Band bottom of a hexagonal array of quantum dots with space group P6₅

A particle in the infinite continuum has H = −∇²/(4π²) + V. The cell is spanned by two unit vectors 120° apart and a perpendicular one of length 0.8. With centres in fractional coordinates, V = −3 in balls of radius 0.18 centred at (0.1, 1/2, 0.6), (0.4, 0.9, 14/15), (1/2, 0.4, 23/30), (1/2, 0.6, 4/15), (0.6, 0.1, 13/30) and (0.9, 1/2, 0.1); and V = 0 elsewhere. Bound its least energy E₀.

Bounds are rounded outwards (lower ones down, upper ones up), and each term in a sum's upper bound is rounded up. Percentage widths come from the printed numbers.

The balls fill f = 6×(4π/3)×0.18³/(0.8×√3/2) ≈ 0.21156 of the cell. So ⟨V⟩ ≈ −0.6347, its variance is σ² ≈ 1.5012, and −3 ≤ E₀ ≤ −0.634. Wave vectors are listed in the reciprocal basis, so exp(2πi G·r) is periodic for integers G = (h, j, l), and |G|² = (4/3)[h² + hj + j² + 1.171875l²]. The ground state is periodic, and every wave but the constant has kinetic energy t = |G|² ≥ 4/3. Temple's bound fails, since 4/3 − 3 doesn't exceed ⟨V⟩. Capping all those t at 4/3 lowers H to 4/3 + V minus 4/3 times the projector on the constant. So E is a lower bound if 4/3 + V − E is positive, with harmonic mean at least 4/3. At E = −2.075 that mean is 1/(0.21156/(4/3 − 0.925) + 0.78844/(4/3 + 2.075)) ≈ 1.3343.

The Fourier coefficients are V(G) = V f F S, where F = 3(sin x − x cos x)/x³ at x = 2π|G| × radius, and S is the mean of exp(−2πi G·r) over the centres. Let w sum |V(G)|² over a set of equivalent G, so that by Parseval the w total σ². Among the first shells, it vanishes for (0, 0, 1) and (0, 0, 2). Off the constant, H ≥ t − 3, so by the Schur complement any E below −5/3 with Σ w/(t − 3 − E) ≤ ⟨V⟩ − E is a lower bound. Try E = −1.865, with F and w calculated from unrounded values:

G | count | t | x | F | S | w | w/(t − 1.135) ≤
(1, 0, 0) | 6 | 4/3 | 1.31 | 0.840 | −0.333 | 0.18927 | 0.9544
(1, 0, 1) | 12 | 139/48 | 1.92 | 0.675 | 0.195 − 0.020i | 0.08464 | 0.0481
(1, 1, 0) | 6 | 4 | 2.26 | 0.573 | −0.103 | 0.00843 | 0.0030
(2, 0, 0) | 6 | 16/3 | 2.61 | 0.465 | 0.539 | 0.1517 | 0.0362
(1, 1, 1) | 12 | 5.5625 | 2.67 | 0.447 | −0.181 − 0.428i | 0.2086 | 0.0472
(2, 0, 1) | 12 | 331/48 | 2.97 | 0.355 | 0.057 + 0.546i | 0.1833 | 0.0319

The remaining 0.6753, or 45% of σ², has t ≥ 91/12 and adds at most 0.1048. The total, 1.2256, is under ⟨V⟩ − E ≥ 1.2303, so E₀ ≥ −1.865, which beats −2.075.

In real space, cut out a ball of radius 0.223 around each dot, with a free (Neumann) wall, which can only lower the energy. These don't overlap, and H ≥ 0 between them. At E = −1.707 the radial solution sin(qr)/r has q ≈ 7.145, no node, and u′/u ≈ −3.46 at r = 0.18. The outer solution, with decay rate 8.209 and no slope at the wall, has the lower value −3.47 there. Joined, they make a positive u with Hu ≥ Eu, so E₀ ≥ −1.707, which is better than −1.865.

Now keep all waves below t = Λ, and write [g] for a function's matrix in them. Schur's bound subtracts ([V²] − [V]²)/(Λ − 3 − E) from [V]. Capping the kinetic energy at Λ replaces [V] by [1/(Λ + V − E)]⁻¹ − Λ + E, since a positive g is at least [1/g]⁻¹. Either way, E is a lower bound if t plus that matrix has no eigenvalue below E.

waves | Λ | Ritz (upper) | Schur | capped | width/(⟨V⟩ − E₀) | time
1 | 4/3 | −0.63 | −2.49 | −2.08 | 407% | 5 ms
21 | 4 | −0.77 | −1.50 | −1.30 | 149% | 7 ms
47 | 6.90 | −0.87 | −1.16 | −1.09 | 62% | 13 ms
149 | 14.1 | −0.982 | −1.028 | −1.024 | 12% | 51 ms
393 | 26.9 | −0.985 | −1.005 | −1.004 | 5.3% | 0.6 s
977 | 148/3 | −0.9907 | −0.9975 | −0.9973 | 1.9% | 11 s

So −0.9973 ≤ E₀ ≤ −0.9907. The table's percentages take ⟨V⟩ − E₀ as 0.356. From 149 waves on, the width falls about as Λ^−1.5. The Ritz state has kinetic energy 0.38, and 46% of its weight in the balls, which fill 21%.

Second-order perturbation theory has Σw/t ≈ 0.1420 + 0.0292 + 0.0021 + 0.0284 + 0.0375 + 0.0266, plus at most 0.0891. Its energy, in [−0.990, −0.900], is provably too high.

At other strengths:

V scaled by | ⟨V⟩ | capped, one wave | E₀ from 393 waves
−1 | 0.635 | 0.204 | [0.3995, 0.4059]
0.25 | −0.159 | −0.253 | [−0.1794, −0.1785]
1 | −0.635 | −2.075 | [−1.004, −0.985]
4 | −2.539 | −10.976 | [−7.61, −7.40]